A particle in an octomino with two partitions

· A B ·
C D E F
G H · ·

A to H are unit squares. Walls of zero thickness stand between A and B and between D and H. Bound the lowest eigenvalue λ of the continuum −∇² in the lettered region, with ψ = 0 on its walls. Which shared edges matter most to the lower bound?

Bounds are rounded outwards (lower ones down, upper ones up). Gaps, losses and percentages come from the printed bounds.

Enlarging the region lowers λ, so the enclosing 4×3 box gives λ ≥ π²(1/16 + 1/9) ≥ 1.713. Rounding it into a disc of the same area 8 also lowers it (Faber–Krahn), so λ ≥ 2.4048²π/8 ≥ 2.271. Along a wall-to-wall chord of length ℓ, the kinetic energy is at least π²/ℓ² per unit probability. Summed over the axis-parallel chords through a point, 1/ℓ² is 1/16 + 1/4 = 5/16 in C, D and E; 1/4 + 1/4 = 1/2 in G; 1/16 + 1 = 17/16 in F; 1/4 + 1 = 5/4 in A, B and H. So λ ≥ 5π²/16 ≥ 3.084.

The inscribed 4×1 rectangle CDEF gives λ ≤ 17π²/16 ≤ 10.49. A better trial state mixes the normalized ground states of four rectangles, each extended by zero: u₁ on CDEF (4×1, level 10.49), u₂ on AD (1×2, level 12.34), u₃ on BE (1×2, level 12.34) and u₄ on CG (1×2, level 12.34). Where they overlap, (∫uᵢuⱼ, ∫∇uᵢ·∇uⱼ) is (0.347, 1.08) for u₁u₂ and u₁u₃; (0.144, 0.445) for u₁u₄. These are rounded to the safe side, and ψ = 10u₁ + 5u₂ + 5u₃ + 2u₄ has ∫ψ² ≥ 229.16 and ∫|∇ψ|² ≤ 1949.16, so λ ≤ 8.506.

Hersch's method gives each shared edge its own number p, and adds p∫ψ² over that edge to the energy on one side and −p∫ψ² on the other, which changes nothing in total. Each square then separates into intervals with these Robin coefficients at their ends (∞ at walls), and λ is at least the lowest square's level. The table gives each interval's two coefficients and its ground state, with rounded constants and coordinates measured within the square, and adds up the exact levels, each rounded down.

square | x ends: ground state | y ends: ground state | level ≥
A | (∞, ∞): sin(πx) | (−2, ∞): sinh(1.92(1−y)) | 9.86 − 3.67 = 6.19
B | (∞, ∞): sin(πx) | (−2, ∞): sinh(1.92(1−y)) | 9.86 − 3.67 = 6.19
C | (∞, −0.2): sin(1.43x) | (0.8, ∞): sin(1.96(1−y)) | 2.05 + 3.83 = 5.88
D | (0.2, 0.4): cos(0.750x − 0.26) | (∞, 2): sin(2.29y) | 0.56 + 5.23 = 5.79
E | (−0.4, 2): sin(0.718(1−x) + 0.34) | (∞, 2): sin(2.29y) | 0.51 + 5.23 = 5.74
F | (−2, ∞): sinh(1.92(1−x)) | (∞, ∞): sin(πy) | −3.67 + 9.86 = 6.19
G | (∞, 2): sin(2.29x) | (∞, −0.8): sin(0.759y) | 5.23 + 0.57 = 5.80
H | (−2, ∞): sinh(1.92(1−x)) | (∞, ∞): sin(πy) | −3.67 + 9.86 = 6.19

Hence λ ≥ 5.74, set by E. Subdividing tightens this. Each row below uses the optimal p on its grid for the lower bound, and Rayleigh–Ritz with piecewise biquadratic functions for the upper one. Graded parts grow as 1:3:5:… from both ends.

parts per side | numbers p | functions | lower | upper | gap/upper | time
1 | 7 | 15 | 5.86 | 7.39 | 21% | 7 ms
2 equal | 46 | 93 | 6.12 | 7.17 | 15% | 10 ms
4 equal | 220 | 441 | 6.47 | 7.04 | 8.1% | 30 ms
8 equal | 952 | 1905 | 6.68 | 6.99 | 4.4% | 0.1 s
8 graded | 952 | 1905 | 6.81 | 6.95 | 2.0% | 0.1 s
16 graded | 3952 | 7905 | 6.890 | 6.930 | 0.58% | 0.5 s

The certificate's 5.74 closes 69% of the gap between the chords' 3.084 and the upper bound 6.930.

The undivided squares give 5.869 with optimal p. Here one edge at a time is held at p = 0, a plain Neumann cut, and the others are re-optimized.

edge | size of its best p | λ ≥ | loss
A–D | 2.07 | 4.363 | 1.506
B–E | 2.07 | 4.758 | 1.111
G–H | 2.07 | 5.339 | 0.530
C–G | 0.81 | 5.501 | 0.368
E–F | 2.07 | 5.540 | 0.329
D–E | 0.39 | 5.666 | 0.203
C–D | 0.21 | 5.740 | 0.129